Be³⁺ in a harmonic wire, m = 2: a short moment bootstrap, with its complete proof

An electron moves at distance r from a charge 4 fixed at the origin, and at distance ρ from the z axis. A harmonic trap centred on the origin has frequency 0 along z and 0.5 across. E is the lowest level with angular momentum 2 about the z axis. In atomic units
  H = −∇²/2 + V, with V = ρ²/8 − 4/r.
A large variational calculation gives a computed E, which guides the searches but is not used in the proofs. The task is to bound E from both sides without a basis set, by a proof that can be checked by hand.

The configurations are 0 ≤ ρ ≤ r. The lowest state is unique and has no nodes beyond those that its symmetry forces, so it is χ times a function of r and ρ, where χ = (x + iy)². As ∇²χ = 0, ∇²(χf) = χΔf, where Δf = ∇²f + 2∇χ·∇f/χ. Then
  |∇r|² = 1, |∇ρ|² = 1, ∇r·∇ρ = ρ/r, Δr = 6/r, Δρ = 5/ρ.

Let ψ be the lowest state, ⟨X⟩ the mean of X with weight |ψ|², and g = ∇ ln(ψ/χ). For any function f, ⟨f(H − E)⟩ = 0, which after integrating by parts reads
  ⟨f|g|²/2 + f(V − E) − Δf/4⟩ = 0.
For any vector field Y, integrating by parts gives
  ⟨Y·g + div Y/2⟩ = 0,
where div includes the weight |χ|², so that div(h∇v) = ∇h·∇v + hΔv. Here Y and ∇f must stay bounded near the charges, have no jumps, and grow at most like a power, so that no boundary term is left. The bootstrap keeps a few of these identities, forgets that they come from a wave function, and allows any probability distribution of the configuration and of g that satisfies them. The bound is the lowest energy of any allowed distribution. An identity that this distribution already satisfies can't improve it alone. One that it violates may not either, if other distributions tie with it. To prove a bound, add the identities with multipliers, so that f and Y become sums, and κ multiplies the virial theorem, ⟨|g|²/2 − V′/2⟩ = 0, where V′ is the derivative of V with respect to a dilation, which multiplies each term by its degree in length. Completing the square in g gives
  ⟨f(V − E) − κV′/2 − Δf/4 + div Y/2 − |Y|²/(2(f + κ))⟩ ≤ 0, provided that f ≥ 0 and f + κ ≥ 0.
So if the function in these brackets is nowhere negative with E₀ in place of E, then (E − E₀)⟨f⟩ ≥ 0, and E ≥ E₀. “Proved” means that this was verified rigorously for all configurations by Bernstein subdivision. Proved bounds are rounded outwards, the window comes from the printed bounds, and its percentage is rounded up. Limits are for ε → 0⁺, and a vanishing probability can still add to a mean that is large there. The distributions are rounded, so they meet even the kept identities only to within about 3% of their terms.

Each round scans a list of 11 simple identities for single additions, taking each f with its matching Y. It also looks for groups, by adding all the identities up to some degree and, if they gain, dropping the least useful in turn. It sets aside additions that gain too little, are numerically doubtful, or would bring more than 6 new identities or 11 in all. Of the rest it keeps the one with the largest estimate of ln(old gap/new gap)/(n + 1), even if another has a better bound. Here n is the number of identities added, and the gap is to the computed E. Any other additions shown are picked afterwards, and only if their bounds are worse and don't nearly tie. The tests on the distributions also come afterwards, and play no part in the choice.

Start with (1) and (2):
  (1) f = 1: ⟨|g|²⟩/2 + ⟨ρ²⟩/8 − 4⟨1/r⟩ − E = 0.
  (2) Y = ∇r: ⟨∇r·g⟩ + 3⟨1/r⟩ = 0.
With f = 1 and Y = 1.34∇r, E ≥ −0.9 is proved.
The allowed distribution with the lowest energy is about this one (computed), which no wave function has:
  probability 0.56 at r = 1/ε, ρ = 0 (far away, along the axis), with g = −1.34∇r
  probability 0.44 at r = 1, ρ = 0 (along the axis), with g = −1.34∇r

Round 1. Some of the candidate identities, tested on this distribution with E = −0.9:
  (3) The virial theorem, from ⟨[H, G]⟩ = 0 for the generator G of dilations: ⟨|g|²⟩/2 − 2⟨1/r⟩ − ⟨ρ²⟩/8 = 0.
    Here the left side is 0.898 − 0.880 + 0 ≈ 0.018.
  (4) Y = ρ∇ρ: ⟨ρ∇ρ·g⟩ + 3 = 0.
    Here the left side is 0 + 3.00 ≈ 3.00.
Adding identities to those kept so far would give (computed):
  (3): no gain (meaning under about 1% of what is left to gain)
  (4): E ≥ −0.43
Keep (4). The optimum is near f = 1 and Y = 1.42∇r + 0.192ρ∇ρ.
The search goes on, and adds identities in two more rounds. A short proof is then sought for each round in turn, from the last back, and this is the latest round that gives one. The best bound proved along the way, by Bernstein subdivision, is E ≥ −0.350843, with f = 1 + 0.12486r + 0.0021r² + 0.001205ρ², Y = (1.4341 + 0.2895r + 0.0042ρ²)∇r + (0.03828ρ + 0.083rρ)∇ρ and κ = 0.057.

For a short proof, settle for E₀ = −0.44. Try larger and larger scales for the multipliers, rounding them to whole numbers one at a time and optimizing the rest again. The shortest proof found has f = 5 and Y = 7∇r + ρ∇ρ. Then
  Δf = 0
  div Y = 42/r + 6
  |Y|² = 49 + 14ρ²/r + ρ²
  U = f(V − E₀) − Δf/4 + div Y/2 = 1/r + 5.2 + 0.625ρ²
No term of f is negative, so it remains to show that 2fU ≥ |Y|². Multiply by D = 20r, which is positive:
  2DU = 40 + 208r + 25rρ²
  D|Y|² = 980r + 280ρ² + 20rρ²
  N = D(2fU − |Y|²) = 200 + 60r − 280ρ² + 105rρ²
Put r = ρ + v, with ρ ≥ 0 and v ≥ 0. Then
  N = 200 + 60ρ + 60v − 280ρ² + 105ρ³ + 105ρ²v = (5 − 3ρ)²(93 + 140ρ)/12 + 25/4 + 5ρ/6 + 60v + ρ²/4 + 105ρ²v
In the final forms, every term is a product of squares and of factors that are nonnegative in the allowed ranges, so N ≥ 0 everywhere, and E ≥ −0.44.

For an upper bound, try ψ = χP exp(−S), with S = αr and P a polynomial. With the parameters optimized (computed), a constant polynomial gives −0.3177.
For one more term in it, eight candidates are tried. The best, and a few of those that do clearly worse, would give:
  r²: −0.3420
  r: −0.3386
  ρ⁴: −0.3330
  rρ²: −0.3375
  r² − ρ²: −0.3226
Keep r².
The other seven are tried for the next term, and are listed in the same way:
  r² − ρ²: −0.3456
  r: −0.3420
  rρ²: −0.3498
  ρ²: −0.3456
Keep rρ².

Take S = 7r/3 and P = 5 + 5r² − rρ². By the variational principle E ≤ ⟨WP² + |∇P|²/2⟩/⟨P²⟩, where ⟨X⟩ is now the mean of X with weight |χ|² exp(−2S). Here
  W = V + ΔS/2 − |∇S|²/2 = 3/r − 49/18 + ρ²/8
  P² = 25 + 50r² − 10rρ² + 25r⁴ − 10r³ρ² + r²ρ⁴
  |∇P|²/2 = 50r² − 30rρ² + 2r²ρ² + 5ρ⁴/2
Averaged over directions with weight |χ|², ρ² → 6r²/7, ρ⁴ → 16r⁴/21 and ρ⁶ → 160r⁶/231. The radial integral has the weight r⁶, with r from 0 to ∞. Every integrand is then a polynomial times an exponential, and ∫rⁿ exp(−kr) = n!/kⁿ⁺¹.
With the exact means, ⟨P²⟩ ≈ 211.10 and ⟨WP² + |∇P|²/2⟩ ≈ −73.813, which proves E ≤ −0.3496.

Together, −0.44 ≤ E ≤ −0.3496, a window of 0.0904. The continuum for this symmetry starts at 1.5, so the state is bound, and the window is at most 4.9% of its binding energy.